The spatial extent of isodiazene from energy bounds alone

Isodiazene, H₂NN, is planar (yz), with N–N′ in that order along the twofold axis z. It has N–H = 1.06 Å, N–N′ = 1.21 Å and ∠HNN′ = 125°. Ĥ is the Coulomb Hamiltonian of 10 electrons (6 more are frozen) in 9 orbitals: 4a₁² 1b₂² 5a₁² 1b₁² 2b₂² of Hartree–Fock (RHF) in cc-pVDZ, and the 4 virtual combinations closest to the STO-3G space. Its rounded integrals define a finite-basis problem, not the continuum one. Energies are in mEh, with totals counted from E(RHF) = −109.974 Eh. The Fock levels are 4a₁ −936 (52% on N), 1b₂ −730 (56% on N), 5a₁ −573 (83% on N′), 1b₁ −537 (75% on N), 2b₂ −346 (82% on N′), 2b₁ 255 (75% on N′), 6a₁ 460 (61% on H), 3b₂ 574 (52% on H) and 7a₁ 903 (52% on N′). Percentages are uncertified weights of orbitals on sets of like atoms and, below, of vectors in excitations i → a of the RHF determinant (only the largest are listed).

ψ is the lowest of 1408 ¹A₁ states (in C₂v), and A is the spatial extent, Σr² over the 10 active electrons, about the centre of nuclear charge (in a₀²). Operators are projected on these states. Enclose ⟨A⟩ in ψ from the concavity of the lowest energy of Ĥ + λA, using a sharp floor under the second level and these trial states, found anew at each λ in fixed orbitals: Ritz vectors in the Hartree–Fock determinant's Krylov spaces. Bounds are rounded outwards. Widths are taken from the printed bounds; other table entries, intermediate steps and diagnostics use unrounded values.

As exceptions, the worked example's bounds on ⟨A⟩, its δ, each λ* and ratios quoted in the text come from the printed numbers. The Ritz bound U is rounded up, and Temple's L down.

Shell by shell, RHF gives 2×4.700 (4a₁) + 2×4.696 (1b₂) + 2×5.779 (5a₁) + 2×3.513 (1b₁) + 2×5.567 (2b₂) ≈ 48.51. A's spectrum lies between A₋ = 29.4 and A₊ = 69.4. With ψ as a trial state, the lowest ¹A₁ level of Ĥ + λ(A − 48.5) obeys E₀(λ) ≤ E₀(0) + λ(⟨A⟩ − 48.5). So ⟨A⟩ is enclosed by a Ritz bound U ≥ E₀(0) and Temple's L = E − σ²/(β − E) ≤ E₀(±λ), where E and σ are a trial state's mean energy and spread. β is the second level (at λ = 0, 89% 2b₂² → 2b₁²) rounded down, and is proved by an untimed Cholesky factorization after lifting the lowest state. λ is in mEh per a₀².

Krylov 4 (4 functions) has U = −97.7. At λ = 20, L = −107.76 − 65.005²/(165 + 107.76) ≈ −123.3, so ⟨A⟩ ≥ 48.5 + (−123.3 + 97.7)/20 ≈ 47.2. At λ = −20, L = −113.91 − 81.097²/(235 + 113.91) ≈ −132.8, so ⟨A⟩ ≤ 48.5 + (−97.7 + 132.8)/20 ≈ 50.3.
λ | E | σ | β | L | ⟨A⟩
−100 | −445.8 | 207 | −102 | −570.0 | ≤ 53.3
−50 | −188.6 | 114 | 181 | −224.1 | ≤ 51.1
−20 | −113.9 | 81.1 | 235 | −132.8 | ≤ 50.3
−10 | −102.5 | 72.8 | 229 | −118.5 | ≤ 50.6
−5 | −99.3 | 69.5 | 223 | −114.3 | ≤ 51.9
0 | −97.7 | 66.8 | 215 | −112.1 | –
5 | −97.8 | 65.0 | 206 | −111.8 | ≥ 45.6
10 | −99.5 | 64.0 | 194 | −113.5 | ≥ 46.9
20 | −107.8 | 65.0 | 165 | −123.3 | ≥ 47.2
50 | −169.5 | 87.9 | 40 | −206.4 | ≥ 46.3
100 | −382.7 | 168 | −279 | −654.3 | ≥ 42.9

Summed over excited states, the uncertified curvature −E₀″(0) is χ = 2×1.15²/536 (40% 2b₂ → 3b₂) + 2×1.35²/629 (56% 5a₁ → 6a₁) + 2×1.68²/983 (27% 4a₁ → 6a₁) + 2×4.03²/1121 (18% 1b₂ → 3b₂) + … ≈ 0.0684. If the uncertainty δ = U − L(0) = 14.4 and χ stayed constant, ±λ would give a width of 2δ/λ + χλ, which is least, 2.8, at λ* = √(28.8/0.0684) ≈ 21. Of the actual 3.1, rounding aside, about 45% comes from curvature, 44% from the errors of L and the rest from the error of U. Upper bounds E cannot replace L: doing so at λ = ±1 would claim [48.613, 48.679], and miss the true 48.699.

For each trial space, trying round λ in a range set by λ*, the excitation gap and A's spread, and with the width in units of 0.190, the distance from RHF's 48.509 to the uncertified true 48.699:
trial | dimension | ms each | δ | λ* | best λ tried | lower | upper | width
RHF | 1 | <0.1 | 820 | 150 | 20, −50 | A₋ | A₊ | 210
Krylov 2 | 2 | 2 | 100 | 54 | 20, −50 | 41 | 55 | 74
Krylov 4 | 4 | 3 | 14 | 21 | ±20 | 47.2 | 50.3 | 16
Krylov 6 | 6 | 5 | 4.8 | 12 | ±10 | 47.9 | 49.6 | 8.9
Krylov 8 | 8 | 7 | 0.96 | 5.3 | ±5 | 48.33 | 49.07 | 3.9
Krylov 12 | 12 | 10 | 0.013 | 0.62 | ±0.5 | 48.655 | 48.743 | 0.46
Krylov 16 | 16 | 13 | 0.00013 | 0.062 | ±0.05 | 48.6947 | 48.7034 | 0.046

From Krylov 4 to Krylov 16, δ shrinks 110000-fold and the width 360-fold. The RHF value, 48.50869, is first excluded by Krylov 12, and Krylov 16 proves that correlation in this space raises ⟨A⟩ by 0.1860 to 0.1948 a₀². Of the uncertified shift, 0.190, changes of occupation (chiefly 1b₁ −0.053, 2b₂ −0.025, 2b₁ +0.067, 6a₁ +0.025 and 3b₂ +0.034) supply 0.068. The other 0.122 is off-diagonal, A_pq times the density matrix, with its largest terms from 2b₂–3b₂ (2×1.76×0.0775 ≈ 0.27), 1b₂–3b₂ (2×3.15×(−0.0226) ≈ −0.14) and 1b₁–2b₁ (2×0.457×0.0994 ≈ 0.091).

Varying N–N′, with new orbitals but λ kept near its best value above, Krylov 16 gives:
N–N′ | RHF value | β − U | δ | λ | lower | upper
1.10 Å | 46.38 | 407 | 0.00012 | ±0.05 | 46.6166 | 46.6246
1.21 Å | 48.51 | 316 | 0.00013 | ±0.05 | 48.6947 | 48.7034
1.30 Å | 50.38 | 260 | 0.00079 | ±0.2 | 50.486 | 50.510
1.50 Å | 54.96 | 176 | 0.0071 | ±0.5 | 54.844 | 54.916

So ⟨A⟩ rises at each step from 1.10 Å to 1.50 Å.